A trapped atom with Weyl spin–orbit coupling

A spin-½ particle in three continuum dimensions has H = ½p² + ½r² + 2σ·p, with Pauli matrices σ and ħ = m = 1. Enclose E, the lowest level of total angular momentum J = 5/2.

Bounds, including intermediate ones, are rounded outwards (lower ones down, upper ones up). Relative gaps and percentages come from the printed numbers.

The oscillator states (n, ℓ) in this sector have ℓ = 2 or 3, and energy 2n + ℓ + 3/2. The term in σ·p joins (n, 2) to (n, 3), with the squared element 4(n + 7/2), and (n, 3) to (n + 1, 2), with 4(n + 1). The sector is a chain with energies aᵢ and bonds bᵢ from i to i + 1:
i | n, ℓ | aᵢ | bᵢ²
0 | 0, 2 | 3.5 | 14
1 | 0, 3 | 4.5 | 4
2 | 1, 2 | 5.5 | 18
3 | 1, 3 | 6.5 | 8
4 | 2, 2 | 7.5 | 22
5 | 2, 3 | 8.5 | 12
6 | 3, 2 | 9.5 | 26
7 | 3, 3 | 10.5 | 16
8 | 4, 2 | 11.5 | 30
9 | 4, 3 | 12.5 | 20
10 | 5, 2 | 13.5 | 34
11 | 5, 3 | 14.5 | 24
12 | 6, 2 | 15.5 | 38
13 | 6, 3 | 16.5 | 28

Since H = ½(p + 2σ)² + ½r² − 6, the diamagnetic inequality gives H ≥ 1.5 − 6 = −4.5.

Cutting the chain gives upper bounds. For lower bounds, Cauchy–Schwarz trades each bond b of the tail for shifts −w and −b²/w of its two sites. If the tail then stays above ε, there are at most as many levels below ε as negative pivots dᵢ = aᵢ − ε − bᵢ²/dᵢ₊₁.

Keep 6 sites, with w alternating between 2 and 2.9 from b₅ on. Site 6 becomes 9.5 − 2.9 − 12/2 ≥ 0.600, and site 7 becomes 10.5 − 2 − 26/2.9 ≥ −0.466. Every two sites these rise by 0 and 0.62. At ε = −0.506:
  d₅ = 9.006 − 2 ≈ 7.006
  d₄ = 8.006 − 22/7.006 ≈ 4.866
  d₃ = 7.006 − 8/4.866 ≈ 5.362
  d₂ = 6.006 − 18/5.362 ≈ 2.649
  d₁ = 5.006 − 4/2.649 ≈ 3.496
  d₀ = 4.006 − 14/3.496 ≈ 0.0014
With no negative pivots, E ≥ −0.506. The plain cut at ε = −0.481 has
  d₅ = 8.981
  d₄ = 7.981 − 22/8.981 ≈ 5.5314
  d₃ = 6.981 − 8/5.5314 ≈ 5.5347
  d₂ = 5.981 − 18/5.5347 ≈ 2.7288
  d₁ = 4.981 − 4/2.7288 ≈ 3.51515
  d₀ = 3.981 − 14/3.51515 ≈ −0.0018
With one negative pivot, E ≤ −0.481.

Keep 12 sites, with w alternating between 2 and 2.6 from b₁₁ on. Site 12 becomes 15.5 − 2.6 − 24/2 ≥ 0.9000000, and site 13 becomes 16.5 − 2 − 38/2.6 ≥ −0.1153847. Every two sites these rise by 0 and 0.46. At ε = −0.5000004:
  d₁₁ = 15.0000004 − 2 ≈ 13.0000004
  d₁₀ = 14.0000004 − 34/13.0000004 ≈ 11.38461587
  d₉ = 13.0000004 − 20/11.38461587 ≈ 11.24324372
  d₈ = 12.0000004 − 30/11.24324372 ≈ 9.33173128
  d₇ = 11.0000004 − 16/9.33173128 ≈ 9.28542038
  d₆ = 10.0000004 − 26/9.28542038 ≈ 7.19991177
  d₅ = 9.0000004 − 12/7.19991177 ≈ 7.33331331
  d₄ = 8.0000004 − 22/7.33331331 ≈ 4.999992209
  d₃ = 7.0000004 − 8/4.999992209 ≈ 5.399997907
  d₂ = 6.0000004 − 18/5.399997907 ≈ 2.666665775
  d₁ = 5.0000004 − 4/2.666665775 ≈ 3.499999898
  d₀ = 4.0000004 − 14/3.499999898 ≈ 0.00000028
With no negative pivots, E ≥ −0.5000004. The plain cut at ε = −0.4999978 has
  d₁₁ = 14.9999978
  d₁₀ = 13.9999978 − 34/15.0 ≈ 11.73333
  d₉ = 12.9999978 − 20/11.73333 ≈ 11.295452
  d₈ = 11.9999978 − 30/11.295452 ≈ 9.3440616
  d₇ = 10.9999978 − 16/9.3440616 ≈ 9.28768032
  d₆ = 9.9999978 − 26/9.28768032 ≈ 7.20059051
  d₅ = 8.9999978 − 12/7.20059051 ≈ 7.333467814
  d₄ = 7.9999978 − 22/7.333467814 ≈ 5.0000528138
  d₃ = 6.9999978 − 8/5.0000528138 ≈ 5.40001470024
  d₂ = 5.9999978 − 18/5.40001470024 ≈ 2.6666735409
  d₁ = 4.9999978 − 4/2.6666735409 ≈ 3.5000016667
  d₀ = 3.9999978 − 14/3.5000016667 ≈ −0.00000030
With one negative pivot, E ≤ −0.4999978.

In exact arithmetic, with gaps relative to the oscillator energy 1:
sites | first w | lower | upper | relative gap | seconds
1 | 4.3 | −0.9 | 3.6 | 4.5 | 0.03
2 | 2 | −0.8 | 0.3 | 1.1 | 0.03
3 | 3.6 | −0.57 | −0.10 | 0.47 | 0.03
4 | 2 | −0.56 | −0.36 | 0.20 | 0.04
5 | 3.2 | −0.509 | −0.436 | 0.073 | 0.04
6 | 2 | −0.506 | −0.481 | 0.025 | 0.04
8 | 2 | −0.5004 | −0.4985 | 0.0019 | 0.04
10 | 2 | −0.500013 | −0.499932 | 8.1e-5 | 0.04
12 | 2 | −0.5000004 | −0.4999978 | 2.6e-6 | 0.04
15 | 2.5 | −0.5000000002 | −0.4999999927 | 7.5e-9 | 0.04

The eigenstate's weights on sites 0 to 11 are about 0.2960, 0.3383, 0.1903, 0.1174, 0.0376, 0.0154, 0.0036, 0.0011, 2.0e-4, 4.7e-5, 7.2e-6 and 1.4e-6 (uncertified). Second-order perturbation theory from site 0 gives 3.5 − 14/1 ≈ −10.500, which is below the best lower bound by 1000% of 1.

The lowest level at four values of J:
J | without σ·p | lower | upper
1/2 | 1.5 | −1.32489 | −1.32488
3/2 | 2.5 | −0.96247 | −0.96245
5/2 | 3.5 | −0.50001 | −0.49999
7/2 | 4.5 | 0.02666 | 0.02667
Of these, J = 1/2 is the lowest.